The lowest σ level of NLi⁹⁺ at R = 0.11, by local energies

In atomic units and in the 3D continuum, one electron has h = −∇²/2 − 7/r₁ − 3/r₂, with the two centres fixed 0.11 apart. Bound its lowest energy E.

Final and intermediate bounds are rounded outwards (lower ones down, upper ones up), with their coefficients and those of P rounded in the safe direction. Gaps come from the printed bounds.

1. The united atom. Giving the centres 7/10 and 3/10 of the kinetic energy makes h an average of two atoms of charge 10: E ≥ −10²/2 = −50.

2. Separation. Put ξ = (r₁ + r₂)/0.11, η = (r₂ − r₁)/0.11, x = (1 − η)/2 and ψ = (ξ + c)^σ·e^(βη − pξ)P(x), with σ = 1.1/(2p) − 1. Then hψ/ψ + 2p²/0.11² = (GP/P − f)/(2r₁r₂), where y = 1/(ξ + c),
f = σ[2pc + σ + 1 − 2(p(c² − 1) + cσ)y + (σ − 1)(c² − 1)y²] and GP = x(1 − x)(4(p² − β²)P + 4βP′ − P″) + (1 − 2x)((2β − 0.44)P − P′).
By Barta's inequality, P > 0 and GP ≥ P·max f prove that h is at least −2p²/R², with R the distance between the centres. P comes from the power series, and a polynomial is nonnegative on [0, 1] if its coefficients' running sums are.
At p = 0.517, σ = 1.1/1.034 − 1 ≈ 0.063830, and c = 0.96 gives f ≤ 0.1313 − 0.0026y + 0.0047y² ≤ 0.1313 for 0 < y ≤ 1/1.96.
With β = 0.2, P = 1 − 0.172x + 0.134x² has GP − 0.1313P = 0.0007 + 0.0010196x + 0.053754968x² + 0.074521736x³ − 0.121826904x⁴, with running sums 0.0007, 0.0017196, 0.055474568, 0.129996304, 0.0081694.
So E ≥ −2·0.517²/0.11² = −44.18.
At p = 0.5147, σ = 1.1/1.0294 − 1 ≈ 0.068584, and c = 0.955 gives f ≤ 0.14072 − 0.00277y + 0.00562y² ≤ 0.14078 for 0 < y ≤ 1/1.955.
With β = 0.2, P = 1 − 0.1808x + 0.1265x² + 0.0007x³ + 0.0058x⁴ has GP − 0.14078P = 0.00002 + 0.000109384x + 0.000083653712x² + 0.001340311828x³ + 0.018709699512x⁴ − 0.013507711764x⁵ − 0.005218053288x⁶, with running sums 0.00002, 0.000129384, 0.000213037712, 0.00155334954, 0.020263049052, 0.006755337288, 0.001537284.
So E ≥ −2·0.5147²/0.11² ≥ −43.7878.

3. A trial state. Take e^(−0.5ξ)Y with Y = 1 + 0.23η + 0.06η². The volume element is (ξ² − η²)dξ dη. So for charges Z₁ and Z₂ and a decay rate w in ξ, ⟨h⟩ = 2⟨w²(ξ² − 1) + (1 − η²)Y′²/Y² − R(Z₁ + Z₂)ξ − R(Z₁ − Z₂)η⟩/(R²⟨ξ² − η²⟩), with separate averages over ξ and η. The weight e^(−ξ) on ξ > 1 gives ⟨ξ⟩ = 2 and ⟨ξ²⟩ = 5. Also
Y² = 1 + 0.46η + 0.1729η² + 0.0276η³ + 0.0036η⁴ and (1 − η²)Y′² = 0.0529 + 0.0552η − 0.0385η² − 0.0552η³ − 0.0144η⁴.
The weight Y² has mean about 1.0583533 on |η| < 1, and gives ⟨η⟩ = 3404/22679, ⟨η²⟩ ≈ 0.3481140 and ⟨(1 − η²)Y′²/Y²⟩ = 5578/158753. So
⟨h⟩ ≈ 2(0.5²·4 + 0.03513634 − 1.1·2 − 0.44·0.1500948)/(0.11²(5 − 0.3481140)), and ⟨h⟩ ≤ −43.7361.

Result: −43.7878 ≤ E ≤ −43.7361. Relative to the trial state's total binding, 43.7361, the gaps are 14.3% (united atom), 1.0% (P of degree 2) and 0.12% (P of degree 4). Numerical separation gives −43.7430 (uncertified), 0.0448 above the lower bound and 0.0069 below the upper. At p = 0.5147, the best functions of ξ and η would have max f ≈ 0.140498 and min GP/P ≈ 0.141770 (uncertified), where the proof has 0.14078 for both.
With the centres' own energy 21/0.11, the total lies between 147.1212 and 147.1730, at least 171.6212 above the separated limit −49/2.

Second case. One electron has h = −∇²/2 − 7/r₁ − 3/r₂, with the two centres fixed 0.19 apart.

1. The united atom. As in the last case.

2. Separation. Put ξ = (r₁ + r₂)/0.19, η = (r₂ − r₁)/0.19, x = (1 − η)/2 and ψ = (ξ + c)^σ·e^(βη − pξ)P(x), with σ = 1.9/(2p) − 1. Then hψ/ψ + 2p²/0.19² = (GP/P − f)/(2r₁r₂), where y = 1/(ξ + c),
f = σ[2pc + σ + 1 − 2(p(c² − 1) + cσ)y + (σ − 1)(c² − 1)y²] and GP = x(1 − x)(4(p² − β²)P + 4βP′ − P″) + (1 − 2x)((2β − 0.76)P − P′).
At p = 0.855, σ = 1.9/1.71 − 1 ≈ 0.11111, and c = 0.95 gives f ≤ 0.3040 − 0.0049y + 0.0097y² ≤ 0.3041 for 0 < y ≤ 1/1.95.
With β = 0.4, P = 1 − 0.27x + 0.32x² has GP − 0.3041P = 0.0059 + 0.023407x + 0.412281x² + 0.298019x³ − 0.730912x⁴, with running sums 0.0059, 0.029307, 0.441588, 0.739607, 0.008695.
So E ≥ −2·0.855²/0.19² = −40.5.
At p = 0.8407, σ = 1.9/1.6814 − 1 ≈ 0.13001, and c = 0.94 gives f ≤ 0.35240 − 0.00633y + 0.01317y² ≤ 0.35264 for 0 < y ≤ 1/1.94.
With β = 0.3, P = 1 − 0.5127x + 0.3523x² − 0.0558x³ + 0.0349x⁴ has GP − 0.35264P = 0.00006 + 0.000096488x + 0.000101742308x² + 0.0009879674x³ + 0.023826921724x⁴ + 0.067414510572x⁵ − 0.086101998004x⁶, with running sums 0.00006, 0.000156488, 0.000258230308, 0.001246197708, 0.025073119432, 0.092487630004, 0.006385632.
So E ≥ −2·0.8407²/0.19² ≥ −39.1566.
At p = 0.8401, σ = 1.9/1.6802 − 1 ≈ 0.13082, and c = 0.94 gives f ≤ 0.35455 − 0.00658y + 0.01324y² ≤ 0.35468 for 0 < y ≤ 1/1.94.
With β = 0.3, P = 1 − 0.5147x + 0.3502x² − 0.0574x³ + 0.0335x⁴ − 0.0001x⁵ + 0.0019x⁶ has GP − 0.35468P = 0.00002 + 0.000137836x + 0.000159845012x² − 0.000002360604x³ + 0.000382056496x⁴ + 0.001864716436x⁵ + 0.010310887456x⁶ − 0.00814585592x⁷ − 0.004679836876x⁸, with running sums 0.00002, 0.000157836, 0.000317681012, 0.000315320408, 0.000697376904, 0.00256209334, 0.012872980796, 0.004727124876, 0.000047288.
So E ≥ −2·0.8401²/0.19² ≥ −39.1008.

3. A trial state. Take e^(−0.8ξ)Y with Y = 1 + 0.44η + 0.2η². The weight e^(−1.6ξ) on ξ > 1 gives ⟨ξ⟩ = 13/8 and ⟨ξ²⟩ = 97/32. Also
Y² = 1 + 0.88η + 0.5936η² + 0.176η³ + 0.04η⁴ and (1 − η²)Y′² = 0.1936 + 0.352η − 0.0336η² − 0.352η³ − 0.16η⁴.
The weight Y² has mean 2261/1875 on |η| < 1, and gives ⟨η⟩ = 88/323, ⟨η²⟩ = 30041/79135 and ⟨(1 − η²)Y′²/Y²⟩ = 282/2261. So
⟨h⟩ ≈ 2(0.8²·2.03125 + 0.1247236 − 1.9·1.625 − 0.76·0.2724458)/(0.19²(3.03125 − 0.3796171)), and ⟨h⟩ ≤ −39.0672.

Result: −39.1008 ≤ E ≤ −39.0672. Relative to the trial state's total binding, 39.0672, the gaps are 28.0% (united atom), 3.7% (P of degree 2), 0.23% (P of degree 4) and 0.086% (P of degree 6). Numerical separation gives −39.0819 (uncertified). At p = 0.8401, the best functions of ξ and η would have max f ≈ 0.354133 and min GP/P ≈ 0.355039 (uncertified), where the proof has 0.35468 for both.
With the centres' own energy 21/0.19, the total lies between 71.4255 and 71.4592, at least 95.9255 above the separated limit −49/2.

Third case. One electron has h = −∇²/2 − 7/r₁ − 3/r₂, with the two centres fixed 0.31 apart.

1. The united atom. As in the last case.

2. Separation. Put ξ = (r₁ + r₂)/0.31, η = (r₂ − r₁)/0.31, x = (1 − η)/2 and ψ = (ξ + c)^σ·e^(βη − pξ)P(x), with σ = 3.1/(2p) − 1. Then hψ/ψ + 2p²/0.31² = (GP/P − f)/(2r₁r₂), where y = 1/(ξ + c),
f = σ[2pc + σ + 1 − 2(p(c² − 1) + cσ)y + (σ − 1)(c² − 1)y²] and GP = x(1 − x)(4(p² − β²)P + 4βP′ − P″) + (1 − 2x)((2β − 1.24)P − P′).
At p = 1.32, σ = 3.1/2.64 − 1 ≈ 0.17424, and c = 0.9 gives f ≤ 0.619 + 0.033y + 0.028y² ≤ 0.645 for 0 < y ≤ 1/1.9.
With β = 0.6, P = 1 − 0.685x + 0.766x² has GP − 0.645P = 0.000825x + 0.019914x² + 4.4079296x³ − 4.2356736x⁴, with running sums 0, 0.000825, 0.020739, 4.4286686, 0.192995.
So E ≥ −2·1.32²/0.31² = −34848/961 ≥ −36.2623.
At p = 1.292, σ = 3.1/2.584 − 1 ≈ 0.19969, and c = 0.936 gives f ≤ 0.7226 − 0.0107y + 0.0199y² ≤ 0.7226 for 0 < y ≤ 1/1.936.
With β = 0.6, P = 1 − 0.763x + 0.635x² − 0.121x³ + 0.13x⁴ has GP − 0.7226P = 0.0004 + 0.0017198x − 0.000020728x² + 0.013278888x³ + 0.651167664x⁴ + 0.076901056x⁵ − 0.68081728x⁶, with running sums 0.0004, 0.0021198, 0.002099072, 0.01537796, 0.666545624, 0.74344668, 0.0626294.
So E ≥ −2·1.292²/0.31² ≥ −34.7402.
At p = 1.289, σ = 3.1/2.578 − 1 ≈ 0.20248, and c = 0.93 gives f ≤ 0.7290 − 0.0057y + 0.0219y² ≤ 0.7320 for 0 < y ≤ 1/1.93.
With β = 0.6, P = 1 − 0.772x + 0.621x² − 0.134x³ + 0.115x⁴ + 0.014x⁵ has GP − 0.7320P = 0.001268x − 0.000752848x² + 0.011603012x³ − 0.01129342x⁴ + 0.778706916x⁵ − 0.692694484x⁶ − 0.072885176x⁷, with running sums 0, 0.001268, 0.000515152, 0.012118164, 0.000824744, 0.77953166, 0.086837176, 0.013952.
So E ≥ −2·1.289²/0.31² ≥ −34.5791.
At p = 1.2869, σ = 3.1/2.5738 − 1 ≈ 0.20444, and c = 0.934 gives f ≤ 0.73772 − 0.01091y + 0.02077y² ≤ 0.73772 for 0 < y ≤ 1/1.934.
With β = 0.5, P = 1 − 0.9778x + 0.7873x² − 0.2816x³ + 0.1476x⁴ − 0.0188x⁵ + 0.0159x⁶ has GP − 0.73772P = 0.00008 + 0.000061056x − 0.000133125032x² + 0.001340363244x³ + 0.000949728284x⁴ − 0.001958451952x⁵ + 0.086122364384x⁶ + 0.012000291468x⁷ − 0.089428698396x⁸, with running sums 0.00008, 0.000141056, 0.000007930968, 0.001348294212, 0.002298022496, 0.000339570544, 0.086461934928, 0.098462226396, 0.009033528.
So E ≥ −2·1.2869²/0.31² ≥ −34.4665.

3. A trial state. Take e^(−1.2ξ)Y with Y = 1 + 0.8η + 0.5η². The weight e^(−2.4ξ) on ξ > 1 gives ⟨ξ⟩ = 17/12 and ⟨ξ²⟩ = 157/72. Also
Y² = 1 + 1.6η + 1.64η² + 0.8η³ + 0.25η⁴ and (1 − η²)Y′² = 0.64 + 1.6η + 0.36η² − 1.6η³ − η⁴.
The weight Y² has mean 479/300 on |η| < 1, and gives ⟨η⟩ = 208/479, ⟨η²⟩ = 7319/16765 and ⟨(1 − η²)Y′²/Y²⟩ = 168/479. So
⟨h⟩ ≈ 2(1.2²·1.180556 + 0.3507307 − 3.1·1.416667 − 1.24·0.4342380)/(0.31²(2.180556 − 0.4365643)), and ⟨h⟩ ≤ −34.3607.

Result: −34.4665 ≤ E ≤ −34.3607. Relative to the trial state's total binding, 34.3607, the gaps are 45.5% (united atom), 5.5% (P of degree 2), 1.1% (P of degree 4), 0.64% (P of degree 5) and 0.31% (P of degree 6). Numerical separation gives −34.4328 (uncertified). At p = 1.2869, the best functions of ξ and η would have max f ≈ 0.736986 and min GP/P ≈ 0.739770 (uncertified), where the proof has 0.73772 for both.
With the centres' own energy 21/0.31, the total lies between 33.2754 and 33.3813, at least 57.7754 above the separated limit −49/2.